Adsorbed layer on the checkerboard lattice, with a hard core, V₅ and V₅′

The infinite checkerboard lattice consists of the integer points (x, y) with x + y odd, with metric R² = x² + y². Only symmetries that also keep the grid of points with x and y both even count. Each site has an occupation n = 0 or 1, and H = Σ V nᵢnⱼ, counting each pair once, with couplings labelled by symmetry class. No two particles may form a pair of class 1, 2, 2′ or 3. The particles model adatoms on the bridge sites of an fcc(100) face, ignoring any lower symmetry of the substrate.

class | R² | example | pairs per site
1 | 2 | (1,0) to (0,1) | 2
2 | 4 | (−1,0) to (1,0) | 1
2′ | 4 | (0,1) to (2,1) | 1
3 | 8 | (−1,0) to (1,2) | 2
5 | 16 | (−3,0) to (1,0) | 1
5′ | 16 | (0,1) to (4,1) | 1

Bound the least energy per site E₀ at each coverage θ from 0 to close packing, for (V₅, V₅′) = (−8, −7), (−12, 1), (−5, 2) and (1, −1).

With spatial averages θ = ⟨n⟩ and P = ⟨nᵢnⱼ⟩, the energy per site is E = V₅P₅ + V₅′P₅′. An inequality that holds in every state of a small cluster can be averaged over all the cluster's symmetry images. That makes it a linear constraint on these moments in any configuration, periodic or not. Below, a, b, c, … are the values on a cluster's sites, in order, and brackets give the classes of their pairs. Coexisting domains of two structures attain the chord between their points (θ, E). Kanamori's method proves a chord to be E₀ by writing E minus the chord as a sum of nonnegative terms.

For (−8, −7), E = −8P₅ − 7P₅′. A search of periodic cells suggests these structures, with moments (θ, P₅, P₅′):
I: the empty lattice; (0, 0, 0); E = 0
II: particles only at (0,1), with periods (4,0), (0,4) (8-site 2×2 cell); (1/8, 1/8, 1/8); E = −15/8
III: particles only where 3x + y ≡ 1 mod 12 (12-site cell); (1/6, 1/12, 1/12); E = −5/4
IV: particles only where 2x − y ≡ 0 mod 5 (10-site √5×√5 cell); (1/5, 0, 0); E = 0

On the pair a (−3,0), b (1,0) [in class 5], L₁ = ⟨b(1−a)⟩ = θ − P₅ ≥ 0.
On (0,1), (4,1) [in class 5′], L₂ = ⟨b(1−a)⟩ = θ − P₅′ ≥ 0.
Chord I–II is exact, as E + 15θ = 8L₁ + 7L₂ ≥ 0.
On the 10-site cluster a (0,−1), b (2,−1), c (−1,0), d (1,0), e (3,0), f (0,1), g (2,1), k (−1,2), l (1,2), m (0,3), add these lines, whose means follow the arrows:
  e + m − (b + d + f + g + k + l) → −4θ
  −2(am + ce) → −4P₅
  bl + gk − (dm + ef) → 0, in a further class 4, with R² = 10
  bk − em → 0, in a further class 6, with R² = 18
Over 31 allowed states the least sum is −1, so L₃ = 1 − 4θ − 4P₅ ≥ 0.
On a (1,−2), b (0,−1), c (2,−1), d (−1,0), e (1,0), f (−2,1), g (0,1), k (2,1), l (−1,2), m (1,2), add:
  a + f − (b + c + d + e + g + l) → −4θ
  −2(am + fk) → −4P₅′
  bl + cd − (ag + ef) → 0, in class 4
  cl − af → 0, in class 6
Over 31 allowed states the least sum is −1, so L₄ = 1 − 4θ − 4P₅′ ≥ 0.
Chord II–III is exact, as E − (15θ − 15/4) = 2L₃ + (7/4)L₄ ≥ 0.
On a (0,−1), b (2,−1), c (−1,0), d (1,0), e (3,0), f (0,1), g (2,1), k (1,2), add:
  c + e − 2(a + b + d + f + g + k) → −10θ
  −4ce → −4P₅
  2(ak + bk) − (ae + bc + cg + ef) → 0, in class 4
Over 16 allowed states the least sum is −2, so L₅ = 1 − 5θ − 2P₅ ≥ 0.
On a (0,−1), b (−1,0), c (1,0), d (−2,1), e (0,1), f (2,1), g (−1,2), k (1,2), add:
  d + f − 2(a + b + c + e + g + k) → −10θ
  −4df → −4P₅′
  2(ag + ak) − (bf + cd + dk + fg) → 0, in class 4
Over 16 allowed states the least sum is −2, so L₆ = 1 − 5θ − 2P₅′ ≥ 0.
Chord III–IV is exact, as E − ((75/2)θ − 15/2) = 4L₅ + (7/2)L₆ ≥ 0.
Also 1/5 − θ = (1/5)L₅ + (2/5)P₅, so IV is close-packed.

So at chemical potential μ the ground state has θ = 1/8 for −15 < μ < 15 and θ = 1/6 for 15 < μ < 75/2. A linear program at fixed θ also bounds E₀, starting from the range that the one-site moment leaves each term alone (Fréchet's inequalities). The table gives its bound at the θ of II, III and IV as larger clusters are admitted, and the worst gap there, relative to |E| = 15/8 of II.

θ | 1/8 | 1/6 | 1/5 | gap
each term alone (Fréchet) | −15/8 | −5/2 | −3 | 160%
plus L on ≤ 8 sites | −15/8 | −5/4 | 0 | 0
plus L on ≤ 10 sites | −15/8 | −5/4 | 0 | 0

For (−12, 1), E = −12P₅ + P₅′. The candidates are:
I: θ = 0, E = 0
V: particles only where 2x + y ≡ 0 mod 8 (8-site cell); (1/8, 1/8, 0); E = −3/2
III: θ = 1/6, E = −11/12
IV: θ = 1/5, E = 0

Chord I–V is exact, as E + 12θ = 12L₁ + P₅′ ≥ 0.
On a (1,−2), b (0,−1), c (2,−1), d (−1,0), e (1,0), f (3,0), g (0,1), k (2,1), l (1,2), add:
  d + f − (a + b + c + e + g + k + l) → −5θ
  −3df → −3P₅
  al → P₅′
  ag + ak + bl + cl − (bf + cd + dk + fg) → 0, in class 4
Over 20 allowed states the least sum is −1, so L₇ = 1 − 5θ − 3P₅ + P₅′ ≥ 0.
Chord V–III is exact, as E − (14θ − 13/4) = (9/4)L₃ + L₇ ≥ 0.
Chord III–IV is exact, as E − ((55/2)θ − 11/2) = (9/2)L₅ + L₇ ≥ 0.
So θ = 1/8 for −12 < μ < 14 and θ = 1/6 for 14 < μ < 55/2.

For (−5, 2), E = −5P₅ + 2P₅′. The candidates are:
I: θ = 0, E = 0
V: θ = 1/8, E = −5/8
IV: θ = 1/5, E = 0

Chord I–V is exact, as E + 5θ = 5L₁ + 2P₅′ ≥ 0.
Chord V–IV is exact, as E − ((25/3)θ − 5/3) = (5/3)L₇ + (1/3)P₅′ ≥ 0.
So θ = 1/8 for −5 < μ < 25/3.

For (1, −1), E = P₅ − P₅′. The candidates are:
I: θ = 0, E = 0
VI: particles only where 2x + y ≡ 1 mod 8 (8-site cell); (1/8, 0, 1/8); E = −1/8
IV: θ = 1/5, E = 0

Chord I–VI is exact, as E + θ = L₂ + P₅ ≥ 0.
On the sites of L₇, add:
  a + l − (b + c + d + e + f + g + k) → −5θ
  df → P₅
  −3al → −3P₅′
  bf + cd + dk + fg − (ag + ak + bl + cl) → 0, in class 4
Over 20 allowed states the least sum is −1, so L₈ = 1 − 5θ + P₅ − 3P₅′ ≥ 0.
Chord VI–IV is exact, as E − ((5/3)θ − 1/3) = (1/3)L₈ + (2/3)P₅ ≥ 0.
So θ = 1/8 for −1 < μ < 5/3.

The searches whose results were kept took 0.3 s, with candidate clusters and inequalities already listed.